Temple's inequality by Wick ordering in two dimensions

(a) A particle in two dimensions has H = −∇² + V with V = x²y²/10 + y⁴/5 + x² − xy/10 + y² (ħ²/2m = 1). E₀ is its lowest energy. Enclose E₀ from the mean and variance of H in a Gaussian.
(b) As in (a), with V = x²y²/5 + y⁴/5 + x² − xy/10 + y².
(c) As in (a), with V = 2x²y² + y⁴/5 + x² − xy/10 + y².

Bounds are rounded outwards (lower ones down, upper ones up), and energy variances are rounded up. Gaps and percentages come from the rounded numbers as printed.

(a) The ground state is unchanged by every reversal of coordinates that keeps V; let E₁ be the next such level. With V₀ = x² + y²,
  V − V₀ = y⁴/5 + (1/10)(xy − 1/2)² − 1/40
V₀'s first such excited state is the one that grows as x² times its Gaussian, at 1 + 1 + 2 + 2 = 6, so E₁ ≥ 6 − 1/40 > 59/10 = ρ. If E₁ ≥ ρ, then (H − E₀)(H − ρ) ≥ 0, so a state of mean energy η < ρ and variance σ² gives Temple's bounds η − σ²/(ρ − η) ≤ E₀ ≤ η.

If a Gaussian φ² gives x the variance α, the Wick powers :x²: = x² − α, :x³: = x³ − 3αx and :x⁴: = x⁴ − 6αx² + 3α² are orthogonal, with ⟨(:xⁿ:)²⟩ = n!αⁿ. Mixed powers are their products. In them, the constant term of Hφ/φ is η and the rest gives σ².

Take φ = e^(−x²/2 − 3y²/4), with variances (1/2, 1/3). Then
  Hφ/φ = x²y²/10 + y⁴/5 − xy/10 − 5y²/4 + 5/2
    = (1/10):x²y²: + (1/5):y⁴: + (1/30):x²: − (1/10):xy: − (4/5):y²: + 13/6
  σ² = (1/10)²(1/9) + (1/5)²(8/27) + (1/30)²(1/2) + (1/10)²(1/6) + (4/5)²(2/9) ≤ 0.158
with 90% of that from :y²:. So η = 13/6 and E₀ ≥ 13/6 − 0.158/(59/10 − 13/6) = 35689/16800 > 2.1243.

Take φ = e^(−x²/2 − 5y²/8), with variances (1/2, 2/5). Then
  Hφ/φ = x²y²/10 + y⁴/5 − xy/10 − 9y²/16 + 9/4
    = (1/10):x²y²: + (1/5):y⁴: + (1/25):x²: − (1/10):xy: − (13/400):y²: + 2141/1000
  σ² = (1/10)²(4/25) + (1/5)²(384/625) + (1/25)²(1/2) + (1/10)²(1/5) + (13/400)²(8/25) ≤ 0.0294
with 84% of that from :y⁴:. So η = 2141/1000 and E₀ ≥ 2141/1000 − 0.0294/(59/10 − 2141/1000) > 2.1331.

So 2.1331 ≤ E₀ ≤ 2.1410, a gap of 0.37% of the zero-point energy. Numerically (uncertified) E₀ ≈ 2.13798. On the same scale the lower bounds 2.1243 and 2.1331 miss it by 0.64% and 0.23%, and the upper bounds 2.1667 and 2.1410 by 1.3% and 0.14%.

(b) With V₀ = x² + y²,
  V − V₀ = y⁴/5 + (1/5)(xy − 1/4)² − 1/80
V₀'s first such excited state is the one that grows as x² times its Gaussian, at 1 + 1 + 2 + 2 = 6, so E₁ ≥ 6 − 1/80 > 59/10 = ρ.

Take φ = e^(−x²/2 − 3y²/4), with variances (1/2, 1/3). Then
  Hφ/φ = x²y²/5 + y⁴/5 − xy/10 − 5y²/4 + 5/2
    = (1/5):x²y²: + (1/5):y⁴: + (1/15):x²: − (1/10):xy: − (3/4):y²: + 131/60
  σ² = (1/5)²(1/9) + (1/5)²(8/27) + (1/15)²(1/2) + (1/10)²(1/6) + (3/4)²(2/9) ≤ 0.146
with 86% of that from :y²:. So η = 131/60 and E₀ ≥ 131/60 − 0.146/(59/10 − 131/60) > 2.1440.

Take φ = e^(−x²/2 − 5y²/8), with variances (1/2, 2/5). Then
  Hφ/φ = x²y²/5 + y⁴/5 − xy/10 − 9y²/16 + 9/4
    = (1/5):x²y²: + (1/5):y⁴: + (2/25):x²: − (1/10):xy: + (7/400):y²: + 2161/1000
  σ² = (1/5)²(4/25) + (1/5)²(384/625) + (2/25)²(1/2) + (1/10)²(1/5) + (7/400)²(8/25) ≤ 0.0363
with 68% of that from :y⁴:. So η = 2161/1000 and E₀ ≥ 2161/1000 − 0.0363/(59/10 − 2161/1000) > 2.1512.

So 2.1512 ≤ E₀ ≤ 2.1610, a gap of 0.45% of the zero-point energy. Numerically (uncertified) E₀ ≈ 2.15721. On the same scale the lower bounds 2.1440 and 2.1512 miss it by 0.61% and 0.28%, and the upper bounds 2.1834 and 2.1610 by 1.2% and 0.18%.

(c) With V₀ = x² + y²,
  V − V₀ = y⁴/5 + 2(xy − 1/40)² − 1/800
V₀'s first such excited state is the one that grows as x² times its Gaussian, at 1 + 1 + 2 + 2 = 6, so E₁ ≥ 6 − 1/800 > 59/10 = ρ.

Take φ = e^(−x²/2 − y²), with variances (1/2, 1/4). Then
  Hφ/φ = 2x²y² + y⁴/5 − xy/10 − 3y² + 3
    = 2:x²y²: + (1/5):y⁴: + (1/2):x²: − (1/10):xy: − (17/10):y²: + 203/80
  σ² = 2²(1/16) + (1/5)²(3/32) + (1/2)²(1/2) + (1/10)²(1/8) + (17/10)²(1/8) ≤ 0.742
with 49% of that from :y²:. So η = 203/80 and E₀ ≥ 203/80 − 0.742/(59/10 − 203/80) > 2.316.

Take φ = e^(−3x²/4 − 3y²/4), with variances (1/3, 1/3). Then
  Hφ/φ = 2x²y² + y⁴/5 − 5x²/4 − xy/10 − 5y²/4 + 3
    = 2:x²y²: + (1/5):y⁴: − (7/12):x²: − (1/10):xy: − (11/60):y²: + 221/90
  σ² = 2²(4/81) + (1/5)²(8/27) + (7/12)²(2/9) + (1/10)²(1/9) + (11/60)²(2/9) ≤ 0.294
with 67% of that from :x²y²:. So η = 221/90 and E₀ ≥ 221/90 − 0.294/(59/10 − 221/90) > 2.370.

So 2.370 ≤ E₀ ≤ 2.456, a gap of 3.6% of the zero-point energy. Numerically (uncertified) E₀ ≈ 2.4202. On the same scale the lower bounds 2.316 and 2.370 miss it by 4.3% and 2.1%, and the upper bounds 2.538 and 2.456 by 4.9% and 1.5%.